Matching powers in a factorization for a sextic double well

(a) A particle on the line has H = −d²/dx² + V with V = 9x⁶/4 − 3x³/2 − 15x²/4 (ħ²/2m = 1). E₀ is its lowest energy. Choose the factorization so as to cancel as much of V as possible. Does it give E₀ exactly?
(b) As in (a), with V = 4x⁶ − 2x³ − 21x²/4.
(c) As in (a), with V = 9x⁶ − 3x³ − 33x²/4.

Bounds are rounded outwards (lower ones down, upper ones up). Gaps and percentages come from the rounded numbers as printed.

(a) For real W(x), integrating ‖ψ′ + Wψ‖² by parts gives H = A†A + U, with A = d/dx + W and U = V + W′ − W². As A†A ≥ 0, E₀ ≥ inf U, and a number lies under U if the difference can be written with no negative term. Take W = ax³ + bx² + kx + s, and cancel the coefficients in U of
  x⁶: 9/4 − a² = 0, take a = 3/2
  x⁵: −2ab = −3b = 0, so b = 0
  x⁴: −2ak − b² = −3k = 0, so k = 0
  x³: −2as − 2bk − 3/2 = −3s − 3/2 = 0, so s = −1/2

With W = 3x³/2 − 1/2,
  W′ = 9x²/2 and W² = 9x⁶/4 − 3x³/2 + 1/4
  U = 3x²/4 − 1/4
  U + 1/4 = 3x²/4 ≥ 0
so E₀ ≥ −1/4 = −0.25, though not with equality, as U isn't constant.

It pays to cancel less. For W = 17x³/12 − 7/24,
  W′ = 17x²/4 and W² = 289x⁶/144 − 119x³/144 + 49/576
  U = 35x⁶/144 − 97x³/144 + x²/2 − 49/576
  U + 49/576 = 35x⁶/144 − 97x³/144 + x²/2 = x²(x − 1)²[(35/144)(x + 1)² + 317/1920] + (1849/5760)x²(x − 23/43)² ≥ 0
so E₀ ≥ −49/576 > −0.09.

Upper bound. The mean energy of any trial state is at least E₀. Take ψ = φ = e^(−x²), so that ψ′/φ = −2x. Averaging over the normalized φ², x is Gaussian with mean 0 and variance 1/4, so ⟨x²⟩ = 1/4, ⟨x³⟩ = 0 and ⟨x⁶⟩ = 15/64. Then
  kinetic = ⟨4x²⟩ = 1
  potential = ⟨9x⁶/4 − 3x³/2 − 15x²/4⟩ = 135/256 − 15/16 = −105/256
and E₀ ≤ 1 − 105/256 = 151/256 < 0.59.

So −0.09 ≤ E₀ ≤ 0.59, a gap of 22% of the zero-point energy (3.11). Numerically (uncertified) E₀ ≈ 0.086. On the same scale the lower bounds −0.25 and −0.09 miss it by 11% and 5.7%, and the upper by 16%.

(b) Take W = ax³ + bx² + kx + s, and cancel the coefficients in U of
  x⁶: 4 − a² = 0, take a = 2
  x⁵: −2ab = −4b = 0, so b = 0
  x⁴: −2ak − b² = −4k = 0, so k = 0
  x³: −2as − 2bk − 2 = −4s − 2 = 0, so s = −1/2

With W = 2x³ − 1/2,
  W′ = 6x² and W² = 4x⁶ − 2x³ + 1/4
  U = 3x²/4 − 1/4
  U + 1/4 = 3x²/4 ≥ 0
so E₀ ≥ −1/4 = −0.25, though not with equality, as U isn't constant.

It pays to cancel less. For W = 31x³/16 − 5/16,
  W′ = 93x²/16 and W² = 961x⁶/256 − 155x³/128 + 25/256
  U = 63x⁶/256 − 101x³/128 + 9x²/16 − 25/256
  U + 25/256 = 63x⁶/256 − 101x³/128 + 9x²/16 = x²(x − 1)²[(63/256)(x + 1)² + 1/256] + (125/256)x²(x − 4/5)² ≥ 0
so E₀ ≥ −25/256 > −0.10.

Upper bound. Take ψ = φ = e^(−x²), so that ψ′/φ = −2x. Averaging over the normalized φ², x is Gaussian with mean 0 and variance 1/4, so ⟨x²⟩ = 1/4, ⟨x³⟩ = 0 and ⟨x⁶⟩ = 15/64. Then
  kinetic = ⟨4x²⟩ = 1
  potential = ⟨4x⁶ − 2x³ − 21x²/4⟩ = 15/16 − 21/16 = −3/8
and E₀ ≤ 1 − 3/8 = 5/8 < 0.63.

So −0.10 ≤ E₀ ≤ 0.63, a gap of 20% of the zero-point energy (3.62). Numerically (uncertified) E₀ ≈ 0.039. On the same scale the lower bounds −0.25 and −0.10 miss it by 8.0% and 3.8%, and the upper by 16%.

(c) Take W = ax³ + bx² + kx + s, and cancel the coefficients in U of
  x⁶: 9 − a² = 0, take a = 3
  x⁵: −2ab = −6b = 0, so b = 0
  x⁴: −2ak − b² = −6k = 0, so k = 0
  x³: −2as − 2bk − 3 = −6s − 3 = 0, so s = −1/2

With W = 3x³ − 1/2,
  W′ = 9x² and W² = 9x⁶ − 3x³ + 1/4
  U = 3x²/4 − 1/4
  U + 1/4 = 3x²/4 ≥ 0
so E₀ ≥ −1/4 = −0.25, though not with equality, as U isn't constant.

It pays to cancel less. For W = 47x³/16 − 3/8,
  W′ = 141x²/16 and W² = 2209x⁶/256 − 141x³/64 + 9/64
  U = 95x⁶/256 − 51x³/64 + 9x²/16 − 9/64
  U + 9/64 = 95x⁶/256 − 51x³/64 + 9x²/16 = x²(x − 4/5)²[(95/256)(x + 4/5)² + 299/640] + (1/128)x²(x − 79/25)² + 2679x²/80000 ≥ 0
so E₀ ≥ −9/64 > −0.15.

Upper bound. Take ψ = φ = e^(−3x²/2), so that ψ′/φ = −3x. Averaging over the normalized φ², x is Gaussian with mean 0 and variance 1/6, so ⟨x²⟩ = 1/6, ⟨x³⟩ = 0 and ⟨x⁶⟩ = 5/72. Then
  kinetic = ⟨9x²⟩ = 3/2
  potential = ⟨9x⁶ − 3x³ − 33x²/4⟩ = 5/8 − 11/8 = −3/4
and E₀ ≤ 3/2 − 3/4 = 3/4 = 0.75.

So −0.15 ≤ E₀ ≤ 0.75, a gap of 20% of the zero-point energy (4.45). Numerically (uncertified) E₀ ≈ −0.017. On the same scale the lower bounds −0.25 and −0.15 miss it by 5.2% and 3.0%, and the upper by 17%.